Using the spin of an open shell in a 2-RDM bound: 6 electrons in 6 orbitals of triplet cyanocarbene with its C2–C3–H angle at 135°

Triplet cyanocarbene (C₂HN, SMILES N#C[CH], with its heavy atoms numbered from the left), with its C2–C3–H angle set to 135°. Bond lengths in Å: N–C2 1.20; C2–C3 1.27; C3–H 1.05. We keep 6 electrons in 6 localized ROHF/6-31G* orbitals of the triplet, and freeze the other 14. Filled in the mean field: 1 = σ(C3–H), 2 = π(N–C2). Half filled: 3 = sp(C3), 4 = p(N) − p(C3). Empty: 5 = π*(N–C2–C3), 6 = σ*(C3–H).

H = Σ h_pq E_pq + ½ Σ (pq|rs)(E_pq E_rs − δ_qr E_ps), where E_pq = a_p†a_q + b_p†b_q, and a and b annihilate up and down electrons. Our bounds are for this finite model, defined by these rounded integrals, with h_pq = h_qp, (pq|rs) = (qp|rs) = (rs|pq) and all others zero. Repulsion integrals under 6 were replaced by their mean field. All energies are in millihartree.
h11 = −2828, h22 = −2079, h33 = −2359, h44 = −2260, h55 = −1712, h66 = −1819, h13 = −36, h16 = −261, h24 = 241, h25 = 81, h36 = 24, h45 = 186
(11|11) = 711, (11|22) = 242, (11|33) = 450, (11|44) = 432, (11|55) = 287, (11|66) = 654, (22|22) = 483, (22|33) = 299, (22|44) = 341, (22|55) = 482, (22|66) = 240, (33|33) = 545, (33|44) = 440, (33|55) = 337, (33|66) = 435, (44|44) = 463, (44|55) = 373, (44|66) = 414, (55|55) = 509, (55|66) = 282, (66|66) = 661
(13|13) = 40, (14|14) = 38, (15|15) = 12, (16|16) = 151, (24|24) = 79, (25|25) = 118, (34|34) = 30, (35|35) = 10, (36|36) = 30, (45|45) = 83, (46|46) = 21, (56|56) = 7
(11|13) = −17, (11|16) = 21, (11|24) = −88, (11|25) = −11, (11|36) = 34, (11|45) = −110, (22|16) = 37, (22|24) = 56, (22|25) = −14, (22|36) = −24, (22|45) = 66, (33|13) = 41, (33|16) = 94, (33|24) = −71, (33|25) = −11, (33|36) = −7, (33|45) = −81, (44|13) = 13, (44|16) = 90, (44|24) = −59, (44|36) = −11, (44|45) = −65, (55|16) = 51, (55|24) = 33, (55|25) = −28, (55|36) = −22, (55|45) = 49, (66|13) = −24, (66|16) = −14, (66|24) = −84, (66|25) = −12, (66|36) = 31, (66|45) = −101
(12|14) = −10, (12|46) = −7, (13|16) = 26, (13|36) = 14, (13|45) = −11, (14|15) = −20, (14|26) = −7, (14|34) = 15, (14|35) = −9, (14|46) = 24, (14|56) = −14, (15|34) = −9, (15|35) = 6, (15|46) = −13, (15|56) = 8, (16|24) = −25, (16|36) = −26, (16|45) = −32, (23|34) = −8, (24|25) = 50, (24|45) = 71, (25|45) = 29, (26|46) = −6, (34|35) = −13, (34|46) = 7, (36|45) = −8, (46|56) = −12

How cheaply can we narrow the window on the energy E of the lowest triplet, and how much comes from its spin alone? The variational 2-RDM (two-electron reduced density matrix) lower bound, or bootstrap, is a semidefinite program. Its unknowns are the one- and two-body moments (expectation values), and it minimizes ⟨H⟩ under conditions that the true state meets. The moments that it finds, the minimizer, need not be those of any state. They can be taken real, and averaged over spin rotations and the changes of orbitals' signs that leave H unchanged. For an open shell, averaging over rotations makes the program smaller but the bound weaker. We start with the sum rules ⟨N⟩ = 6, ⟨E_pq N⟩ = 6⟨E_pq⟩ and ⟨S²⟩ = 2, and with ⟨O†O⟩ ≥ 0 for every O that removes two electrons (the P condition), adds two (Q) or moves one (G). Our plan from the start is to take the state with Sz = S in place of the average over rotations. In the first step we compare that with some cheap conditions, and then we set a target for the gap. At each later step we try further conditions, going on to larger ones, up to a limit, if none gains much. We shortlist them by their results, and from that list keep the cheapest that meets the target, or else the cheapest that gains at least three quarters as much as the best.

For orbital 1, say, α1 = a1†a1, β1 = b1†b1, α1′ = 1 − α1, n1 = E11, m1 = 2 − n1, S1 is its spin, and z1, s1 and d1 project on zero, single and double occupation. A configuration lists the number of electrons in each orbital. The upper bound comes from a trial state, here the lowest triplet eigenvector, at −9026.489. Its main configurations, with their weights rounded down, are 221100 92.6%, 211110 3.2%, 201120 1.5%, 211200 0.89%, 021102 0.58%, 201210 0.38%. Numbers are computed in floating point unless they are called proved. Proved bounds are rounded outwards. Unproved energies and gains can be off by 1 in their last digit, as we round them so that they add up. Working uses the printed numbers, an expectation value given without working uses the unrounded moments, and a 0 may be a small number rounded.

Step 1. P, Q and G give −9036.436, which leaves a gap of 9.947. We show a few of the moments, rounded, in units of 10⁻⁴. We mostly pick ones that differ a lot from the trial state's, or that a test below depends on.
moment | meaning | trial state | minimizer
d5 | π*(N–C2–C3) doubly occupied | 161 | 316
z2 | π(N–C2) empty | 193 | 290
m1n5 | holes in σ(C3–H) times electrons in π*(N–C2–C3) | 24 | 222
S2·S3 | spin correlation of π(N–C2) and sp(C3) | 70 | 186
S3·S5 | spin correlation of sp(C3) and π*(N–C2–C3) | 55 | 135
E52² | a pair from π(N–C2) to π*(N–C2–C3) | −2394 | −2897
E61² | a pair from σ(C3–H) to σ*(C3–H) | −1570 | −1751
Against the trial state, the minimizer changes the terms of H that move no electrons by +11.61. Among the others, it saves most on moving a pair from π(N–C2) to π*(N–C2–C3) (−5.93), then a pair from σ(C3–H) to σ*(C3–H) (−2.73), then an electron from σ(C3–H) to σ*(C3–H) (−2.15).

In this step we search separately for inequalities that involve the total spin, and reserve up to two numbered tests for them, even if other kinds of test promise more. To find the other numbered tests, we scan thousands of simple inequalities at the minimizer, and pick a few that it breaks, favouring short ones with a large estimated gain.

(1) Let T = S3 + S6, the spin of sp(C3) and σ*(C3–H), and R = S − T. They must couple to spin 1, so T·S = ½(S² + T² − R²) is 0 if T² = 0, and otherwise has these ranges: T² = ¾, −½ to 1; T² = 2, −1 to 2. So 4 T² − 3 T·S ≥ 0.
⟨T²⟩ = ⟨¾ s3 + ¾ s6 + 2 S3·S6⟩ = ¾(9987) + ¾(12) + 2(18) ≈ 7535
⟨T·R⟩ = ⟨S1·S3 + S2·S3 + S3·S4 + S3·S5 + S1·S6 + S2·S6 + S4·S6 + S5·S6⟩ = 4 + 186 + 2424 + 135 + (−1) + 27 + (−8) + 7 = 2774
With T·S = T² + T·R, ⟨4 T² − 3 T·S⟩ = ⟨T² − 3 T·R⟩ = 7535 − 3(2774) = −787, which is impossible. The trial state gives 58.

(2) While sp(C3) holds one electron, the other orbitals have spin ½ or 3/2, to make 1 in all. Then S3·S = ½(S² + S3² − (S − S3)²) is 1 or −½. So S3·S ≤ s3.
⟨S3·S⟩ = ⟨¾ s3 + S1·S3 + S2·S3 + S3·S4 + S3·S5 + S3·S6⟩ = ¾(9987) + 4 + 186 + 2424 + 135 + 18 ≈ 10257
⟨s3 − S3·S⟩ = 9987 − 10257 = −270, which is impossible. The trial state gives 9.4.

(3) The spin of sp(C3) can couple to π(N–C2) only while that holds one electron, and S2·S3 is −¾ in a singlet and ¼ in a triplet. So S2·S3 ≤ ¼ s2.
⟨¼ s2 − S2·S3⟩ = ¼(310) − 186 = −108.5, which is impossible. The trial state gives 38.

Erdahl's T1 condition is ⟨O†O + OO†⟩ ≥ 0 for any sum O of products of three annihilators. The three-body terms cancel. T2 is like T1, but for products of a creator followed by two annihilators. Three sets in braces give the orbitals for each of O's three factors. Doublet or quartet limits O to that spin. We can ask that a few orbitals have a positive reduced density matrix, with only the electron numbers and spins that the other orbitals can complete. Its higher moments are new unknowns, shared with any other condition on those orbitals.
A condition's cost is its number of Lagrange multipliers: one for an equation or inequality, and r(r + 1)/2 for each spin block with r rows, which makes 2034 for P, Q and G. Its least eigenvalue is that of its matrix at the current minimizer, in the moments' units, with a row for each distinct product of operators. Its gain is the rise in the bound when we add it and solve again. A density matrix has a row for each allowed state. Higher moments are chosen to make the least eigenvalue as large as possible, even where kept conditions share them.
Instead of averaging over rotations, we can take the member |ψ⟩ of the multiplet with Sz = S. Its up and down moments are then separate unknowns, the sum rules say that N↑ − 4, N↓ − 2 and S₊ = Σ a_p†b_p annihilate it, and each block has one change in Sz instead of one spin.
To search for good orbitals for a type of condition, we estimate the gains of many choices, solve with up to three of the most promising, and list the best. Other candidates may just take the orbitals of a numbered test. In all we solve with 13 conditions, and list 9.
condition | cost | least eigenvalue | gain
(2) alone | 1 | – | 1.086
(2) for every choice of orbitals | 6 | – | 1.198
(1) for every choice of orbitals | 15 | – | 1.158
density matrix of {2,3} | 15 | −54 | 0.392
T2 on {1,3,6}†{2,5}{2,4,5} | 345 | −180 | 2.231
doublet T1 on {4,5}{1,3,4}{1,2,4,5} | 378 | −181 | 2.290
doublet T2 on {2,3,4,5}†{3}{2,3,4,5} | 406 | −284 | 1.493
quartet T2 on {1,2,4,5}†{1,4,5,6}{2,4,5,6} | 820 | −160 | 2.579
P, Q and G for Sz = S | 5772 | – | 8.171
Taking Sz = S gains most in this table, but we put a low cap on the others' cost. Adding all of T1 instead would gain 7.839 at a cost of 2695. As planned, we take Sz = S from now on, and the gap falls to 1.776. We set a target of 0.3.

Step 2.
moment | meaning | trial state | minimizer
m1m2 | holes in σ(C3–H) times holes in π(N–C2) | 19 | 75
m1n6 | holes in σ(C3–H) times electrons in σ*(C3–H) | 296 | 329
α2 − β2 | spin density of π(N–C2) | 317 | 333
α3 − β3 | spin density of sp(C3) | 9979 | 9966
E41E51 | electrons from σ(C3–H) to orbital 4 and from σ(C3–H) to π*(N–C2–C3) | 115 | 273

The negative eigenvalues of the whole T1 matrix, over spin orbitals, add up to −401 in those units, with most weight on products of the orbitals 146 (10%), 125 (7%), 245 (6%) and 156 (5%). Those of T2 add up to −1906, led by 1†16 (4%), 4†16 (4%), 1†14 (3%) and 5†16 (3%).

(4) This tests the amplitude for moving two electrons from σ(C3–H) to orbital 4 and π*(N–C2–C3) with the T1 operators u = a1b1a6, v = b2a5a6 and w = b4a5a6, writing (u,v) for ⟨u†v + vu†⟩.
(u,u) = ⟨α1β1α6 + α1′β1′α6′⟩ = ⟨α6 + α1′β1′ − α1′α6 − β1′α6⟩ = 97 + 79 − 84 − 92 = 0
(v,v) = ⟨β2α5α6 + β2′α5′α6′⟩ = ⟨β2′ − β2′α5 − β2′α6 + α5α6⟩ = 591 − 423 − 30 + 31 = 169
(w,w) = ⟨β4α5α6 + β4′α5′α6′⟩ = ⟨1 − β4 − α5 − α6 + β4α5 + β4α6 + α5α6⟩ = 10000 − 357 − 503 − 97 + 257 + 26 + 31 = 9357
(u,v) = ⟨−a5†b2†b1a1⟩ = −15
(u,w) = ⟨−a5†b4†b1a1⟩ = −259
(v,w) = ⟨−b4†b2 + b4†b2α5 + b4†b2α6⟩ = −(−1047) + (−103) + (−7) = 937
For O = 20u − 3v + w, (O,O) = 400(0) + 9(169) + 9357 − 120(−15) + 40(−259) − 6(937) = −3304, which is impossible. The trial state gives 2631. Mixing in 3304/5935 ≈ 56% of the trial state would repair it, so alone it can close at most that much of the gap.

Braces limit O to some orbitals. Spin-resolved P, Q and G count only the part of O|ψ⟩ whose spin equals its Sz = M ≥ 0. With O′ = [S₊, O] and O″ = [S₊, O′], its squared norm is ⟨O†O⟩ − ⟨O′†O′⟩/(2M + 2) + ⟨O″†O″⟩/(2(2M + 2)(2M + 3)).
We solve with 11 conditions, and list 8.
condition | cost | least eigenvalue | gain
(4) alone | 1 | – | 0.079
(4) with any coefficients | 6 | −8.2 | 0.124
T1 on {1,4,6} | 92 | −5.9 | 0.059
T2 on {2,4,5}†{1,6}{1,6} | 252 | −18 | 0.319
T1 on {1,4}{1,5,6}{4,5,6} | 526 | −18 | 0.351
spin-resolved Q | 906 | −2.9 | 0.018
spin-resolved P | 906 | −5.0 | 0.021
spin-resolved G | 3960 | −14 | 0.285
We keep T2 on {2,4,5}†{1,6}{1,6}, and the gap falls to 1.457.

Step 3.
moment | meaning | trial state | minimizer
m1n5 | holes in σ(C3–H) times electrons in π*(N–C2–C3) | 24 | 108
m1n6 | holes in σ(C3–H) times electrons in σ*(C3–H) | 296 | 317
α2 − β2 | spin density of π(N–C2) | 317 | 329
α3 − β3 | spin density of sp(C3) | 9979 | 9959
E41E51 | electrons from σ(C3–H) to orbital 4 and from σ(C3–H) to π*(N–C2–C3) | 115 | 244

The negative eigenvalues of T1 add up to −354, led by 146 (6%), 125 (6%), 245 (6%) and 156 (5%). Those of T2 add up to −1711, led by 4†16 (3%), 1†16 (3%), 5†16 (2%) and 6†16 (2%).

(5) This tests the amplitude for moving two electrons from σ(C3–H) to π(N–C2) and orbital 4 with the T1 operators u = a1b1a6, v = a1a3b3, w = a2b5a6 and x = b2a4a6.
(u,u) = ⟨α1β1α6 + α1′β1′α6′⟩ = ⟨α6 + α1′β1′ − α1′α6 − β1′α6⟩ = 98 + 75 − 80 − 89 = 4
(v,v) = ⟨α1α3β3 + α1′α3′β3′⟩ = ⟨α1′ − α1′α3 − α1′β3 + α3β3⟩ = 81 − 80 − 9 + 11 = 3
(w,w) = ⟨α2β5α6 + α2′β5′α6′⟩ = ⟨α2′ − α2′β5 − α2′α6 + β5α6⟩ = 256 − 156 − 16 + 19 = 103
(x,x) = ⟨β2α4α6 + β2′α4′α6′⟩ = ⟨β2′ − β2′α4 − β2′α6 + α4α6⟩ = 585 − 365 − 40 + 71 = 251
(u,v) = ⟨−a6†b1†b3a3⟩ = −4
(u,w) = ⟨a2†b5†b1a1⟩ = 13
(u,x) = ⟨−a4†b2†b1a1⟩ = 36
(v,w) = 0
(v,x) = 0
(w,x) = ⟨−a2†b5†b2a4⟩ = −20
For O = 8u + 3v − w − x, (O,O) = 64(4) + 9(3) + 103 + 251 + 48(−4) − 16(13) − 16(36) − 6(0) − 6(0) + 2(−20) = −379, which is impossible. The trial state gives 110. So alone it can close at most 379/489 ≈ 78% of the gap.

T2′ extends T2 by letting each of its two squares add its own single annihilators, on any of the same orbitals, to O.
We solve with 20 conditions, and list 12. From a long list like this one we also drop some at random, but never the best of all.
condition | cost | least eigenvalue | gain
(5) alone | 1 | – | 0.066
(5) with any coefficients | 10 | −5.7 | 0.069
T1 on {6}{4,5}{1,3,6} | 230 | −6.3 | 0.080
T1 on {1,4}{1,5,6}{4,5,6} | 526 | −11 | 0.145
density matrices of {1,3,6}, {1,4,6}, {2,4,5} and {3,4,5} | 820 | – | 0.271
spin-resolved P | 906 | −0.63 | 0.002
spin-resolved Q | 906 | −1.1 | 0.004
T2 on {1,2,3,4,5}†{6}{1,3,5} | 2310 | −11 | 0.118
T1 on {1,3,4,5,6} | 2660 | −16 | 0.739
spin-resolved G | 3960 | −8.9 | 0.196
T2′ on {1,3,4,5,6}†{1,6}{1,4,6} | 4530 | −7.8 | 0.216
T1 on {1,4,5}{3,4,5,6}{1,2,4,5,6} | 5930 | −21 | 1.180
We keep T1 on {1,4,5}{3,4,5,6}{1,2,4,5,6}, and the gap falls to 0.277.

That meets the target. All three spin-resolved conditions, in place of our additions, would leave 1.473. Leaving out each addition in turn would lose 0.000 and 1.180. So T2 on {2,4,5}†{1,6}{1,6}, the costliest that the target can spare, could now be dropped, which would save 252 and leave a gap of 0.277. For comparison, P, Q and G for Sz = S would leave 0.135 with all of T1 at a cost of 8610, or 0.007 with all of T2′ at a cost of 109632.

For the conditions that we kept, the Lagrange multipliers write H as a constant plus terms with nonnegative expectation values (a sum-of-squares certificate, too long to print). Rounding them and the trial state, checking in exact arithmetic and rounding the result outwards proves −9026.766 ≤ E ≤ −9026.488.
Evaluating the certificate in the trial state shows where the remaining gap is, rounded so as to add up: 0.007 in P, 0.026 in Q, 0.102 in G and 0.142 in T1 on {1,4,5}{3,4,5,6}{1,2,4,5,6}. The other condition has under 0.001.